A local energy with a node for a quartic-plus-sextic potential in three dimensions

(a) A particle in three dimensions has H = −∇² + V with V = 4r⁶ + 2r⁴ (ħ²/2m = 1). E₀ < E₁ < … are its levels among radial states. Bound the excited level E₁.
(b) As in (a), with V = 4r⁶ + 4r⁴.

Bounds are rounded outwards (lower ones down, upper ones up). Gaps and percentages come from the rounded numbers as printed.

(a) Here ∇²ψ = ψ″ + 2ψ′/r, with weight r².

Let ξ = P exp(−∫W dr) have one node. States that vanish at ξ's node form a subspace of codimension one, on which Barta's argument works on each side, so E₁ ≥ inf U with U = Hξ/ξ = V + div W − W² + (2WP′ − ∇²P)/P and div W = W′ + 2W/r. W is chosen to cancel the pole, and primes mean d/dr.

Take P = r² − 1/2 and W = 3r. Then
  2WP′ − ∇²P = 12r² − 6 = 12(r² − 1/2)
  V + div W − W² = 4r⁶ + 2r⁴ − 9r² + 9
  U = 4r⁶ + 2r⁴ − 9r² + 21
  U − 17 = 4r⁶ + 2r⁴ − 9r² + 4 = 4r²(r² − 3/4)² + 8(r² − 45/64)² + 23/512 ≥ 0
so E₁ ≥ 17.

Upper bound. The eigenvalues of H on any two-dimensional subspace, its Ritz values, lie above E₀ and E₁ in turn. Take φ = e^(−9r²/4) and the orthogonal χ = (r² − 1/3)φ. Matrix elements are taken as (g, Hh) = ∫(g′h′ + Vgh). Averaging over the normalized φ², ⟨rⁿ⁺²⟩/⟨rⁿ⟩ = (n + 3)/9, so ⟨r²⟩ = 1/3, ⟨r⁴⟩ = 5/27, ⟨r⁶⟩ = 35/243, ⟨r⁸⟩ = 35/243 and ⟨r¹⁰⟩ = 385/2187. Then
  (φ, Hφ) = ⟨4r⁶ + 2r⁴ + 81r²/4⟩ = 140/243 + 10/27 + 27/4 = 7481/972
  (φ, Hχ) = ⟨4r⁸ + 2r⁶/3 + 235r⁴/12 − 63r²/4⟩ = 140/243 + 70/729 + 1175/324 − 21/4 = −1387/1458
  (χ, Hχ) = ⟨4r¹⁰ − 2r⁸/3 + 697r⁶/36 − 563r⁴/18 + 49r²/4⟩ = 1540/2187 − 70/729 + 24395/8748 − 2815/486 + 49/12 = 2461/1458
  ‖χ‖² = ⟨r⁴ − 2r²/3 + 1/9⟩ = 5/27 − 2/9 + 1/9 = 2/27
The Ritz values solve (E − 7481/972)(E − 2461/108) = 1923769/157464, so E₀ ≤ 14815/972 − √((3667/486)² + 1923769/157464) < 7.0 and E₁ ≤ 14815/972 + √((3667/486)² + 1923769/157464) < 23.6.

So 17.0 ≤ E₁ ≤ 23.6, a gap of 41% of the spacing E₁ − E₀ (16.0). Numerically (uncertified) E₁ ≈ 22.88. On the same scale the lower bound misses it by 37%, and the upper by 4.5%.

(b) Take P = r² − 1/3 and W = 9r/2. Then
  2WP′ − ∇²P = 18r² − 6 = 18(r² − 1/3)
  V + div W − W² = 4r⁶ + 4r⁴ − 81r²/4 + 27/2
  U = 4r⁶ + 4r⁴ − 81r²/4 + 63/2
  U − 115/6 = 4r⁶ + 4r⁴ − 81r²/4 + 37/3 = 4r²(r² − 1)² + 12(r² − 97/96)² + 21/256 ≥ 0
so E₁ ≥ 115/6 > 19.1.

Upper bound. Take φ = e^(−5r²/2) and the orthogonal χ = (r² − 3/10)φ. Averaging over the normalized φ², ⟨rⁿ⁺²⟩/⟨rⁿ⟩ = (n + 3)/10, so ⟨r²⟩ = 3/10, ⟨r⁴⟩ = 3/20, ⟨r⁶⟩ = 21/200, ⟨r⁸⟩ = 189/2000 and ⟨r¹⁰⟩ = 2079/20000. Then
  (φ, Hφ) = ⟨4r⁶ + 4r⁴ + 25r²⟩ = 21/50 + 3/5 + 15/2 = 213/25
  (φ, Hχ) = ⟨4r⁸ + 14r⁶/5 + 119r⁴/5 − 35r²/2⟩ = 189/500 + 147/500 + 357/100 − 21/4 = −126/125
  (χ, Hχ) = ⟨4r¹⁰ + 8r⁸/5 + 574r⁶/25 − 866r⁴/25 + 49r²/4⟩ = 2079/5000 + 189/1250 + 6027/2500 − 1299/250 + 147/40 = 1821/1250
  ‖χ‖² = ⟨r⁴ − 3r²/5 + 9/100⟩ = 3/20 − 9/50 + 9/100 = 3/50
The Ritz values solve (E − 213/25)(E − 607/25) = 10584/625, so E₀ ≤ 82/5 − √((197/25)² + 10584/625) = 82/5 − √49393/25 < 7.6 and E₁ ≤ 82/5 + √((197/25)² + 10584/625) = 82/5 + √49393/25 < 25.3.

So 19.1 ≤ E₁ ≤ 25.3, a gap of 36% of the spacing E₁ − E₀ (17.0). Numerically (uncertified) E₁ ≈ 24.46. On the same scale the lower bound misses it by 32%, and the upper by 4.9%.